Certified correlations of a spin-½ Heisenberg strip with three sites and one pentagon per cell

Each cell n ∈ ℤ has spins aₙ, bₙ and cₙ of length ½ (ħ = 1), and

H = Σₙ [1.5 (aₙ·cₙ + bₙ·aₙ₊₁ + cₙ·bₙ₊₁) − aₙ·aₙ₊₁].

Bound the mean of O = cₙ·bₙ₊₁, averaged over n, in every ground state, and then other correlations.

Bounds, including those on probabilities, are rounded outwards (lower ones down, upper ones up). Widths and probabilities come from the printed bounds.

The spectrum of O runs from −0.75 to 0.25. A matrix-product state of bond dimension χ = 48 has energy at most U = −2.0202 per cell. A ground state of H is a trial state for H + tΣₙO, so if that operator's energy is at least L(t), then t⟨O⟩ ≥ L(t) − U.

For t = 2, that operator is the sum of the translates of

K = 1.5 a₁·c₁ + 1.5 b₂·a₃ − 0.5 a₁·a₂ − 0.5 a₂·a₃ + 3.5 c₁·b₂.

The cluster also holds b₁ and c₂, which this operator leaves free but the sectors count. The sectors of K begin at −3.2711 for total spin ½, −3.2711 for 3/2, −3.019 for 5/2 and 1.375 for 7/2. The lowest is a root of 512λ³ + 1472λ² − 712λ − 159. So ⟨O⟩ ≥ (−3.272 + 2.0202)/2 ≥ −0.626.

For t = −1, take

K = 0.32 a₁·c₁ + 1.18 a₂·c₂ + 1.18 b₁·a₂ + 0.32 b₂·a₃ − 0.5 a₁·a₂ − 0.5 a₂·a₃ + 0.5 c₁·b₂.

The sectors of K begin at −1.7811 for total spin ½, −1.590 for 3/2, −0.888 for 5/2 and 0.625 for 7/2. So ⟨O⟩ ≤ (−1.782 + 2.0202)/(−1) ≤ −0.238.

Averaged over translations, any state's density matrix on the consecutive sites a₁, b₁, c₁, a₂, b₂, c₂, a₃, b₃, c₃, a₄, b₄ (written a₁…b₄) has equal marginals on its first and last eight spins. Minimizing the energy over all such matrices, at round values of t picked with hindsight from the optimization below, gives:

t | L(t) | ⟨O⟩
−2 | −1.659 | ≤ −0.180
−1 | −1.705 | ≤ −0.315
−0.5 | −1.901 | ≤ −0.238
1 | −2.618 | ≥ −0.598
2 | −3.193 | ≥ −0.587
5 | −5.201 | ≥ −0.637

With t optimized for each side, and shown rounded, the interval closes as follows. Each row rests on separate certificates, which are not printed. At infinite t, H drops out, which leaves a bound on O alone, such as an end of its spectrum. Widths are fractions of the operator's spectral range.

best cluster tried of each length, by L(0) | L(0) | best t (lower, upper) | ⟨O⟩ | width | time
a₁…b₂ | −2.646 | ∞, −2.36 | −0.75 to 0.147 | 90% | 0.05 s
a₁…c₂ | −2.455 | ∞, −1.407 | −0.75 to −0.302 | 45% | 0.07 s
a₁…a₃ | −2.262 | 2.8, −1.384 | −0.614 to −0.309 | 31% | 0.09 s
b₁…c₃ | −2.254 | 2.26, −1.37 | −0.632 to −0.316 | 32% | 0.1 s
c₁…b₄ | −2.124 | 1.76, −1.34 | −0.593 to −0.322 | 27% | 0.2 s
b₁…b₄ | −2.118 | 1.6, −1.38 | −0.586 to −0.326 | 26% | 0.7 s
a₁…b₄ | −2.118 | 1.624, −1.39 | −0.584 to −0.326 | 26% | 3 s

Without any U, a₁…b₄ allows −0.75 to 0.25; with U = −1.12499 (χ = 1), −0.75 to 0.234; with U = −1.489 (χ = 2), −0.743 to 0.053; with U = −1.946 (χ = 4), −0.623 to −0.273; with U = −1.986 (χ = 8), −0.604 to −0.301.

The same method bounds other means. The last two columns, from the density matrix that gives L(0) and from the trial state, are uncertified.

operator | spectral range | proved on a₁…b₄ | width | at L(0) | trial state
aₙ·cₙ | 1 | −0.591 to −0.331 | 26% | −0.467 | −0.437
aₙ·aₙ₊₁ | 1 | −0.051 to 0.113 | 16% | 0.031 | 0.051
cₙ·bₙ₊₁ | 1 | −0.584 to −0.326 | 26% | −0.457 | −0.438
aₙ·bₙ | 1 | −0.143 to 0.092 | 24% | −0.017 | −0.023
bₙ·cₙ | 1 | −0.117 to 0.115 | 23% | 0.008 | 0.005
bₙ·bₙ₊₁ | 1 | −0.086 to 0.091 | 18% | 0.008 | 0.017
aₙ·bₙ₊₁ | 1 | 0.064 to 0.25 | 19% | 0.200 | 0.175
bₙ·cₙ₊₁ | 1 | 0.086 to 0.25 | 16% | 0.211 | 0.181
aₙ·cₙ₊₁ | 1 | −0.197 to 0.092 | 29% | −0.017 | −0.039

These averages over n have consequences. The spins aₙ and cₙ are entangled for at least some n, as −0.331 < −0.25, the limit for separable states, and form a singlet with mean probability 58.1 to 84.1%. The spins cₙ and bₙ₊₁ are entangled for at least some n, as −0.326 < −0.25, and form a singlet with mean probability 57.6 to 83.4%. The signs of ⟨aₙ·aₙ₊₁⟩, ⟨aₙ·bₙ⟩, ⟨bₙ·cₙ⟩, ⟨bₙ·bₙ₊₁⟩ and ⟨aₙ·cₙ₊₁⟩ stay open.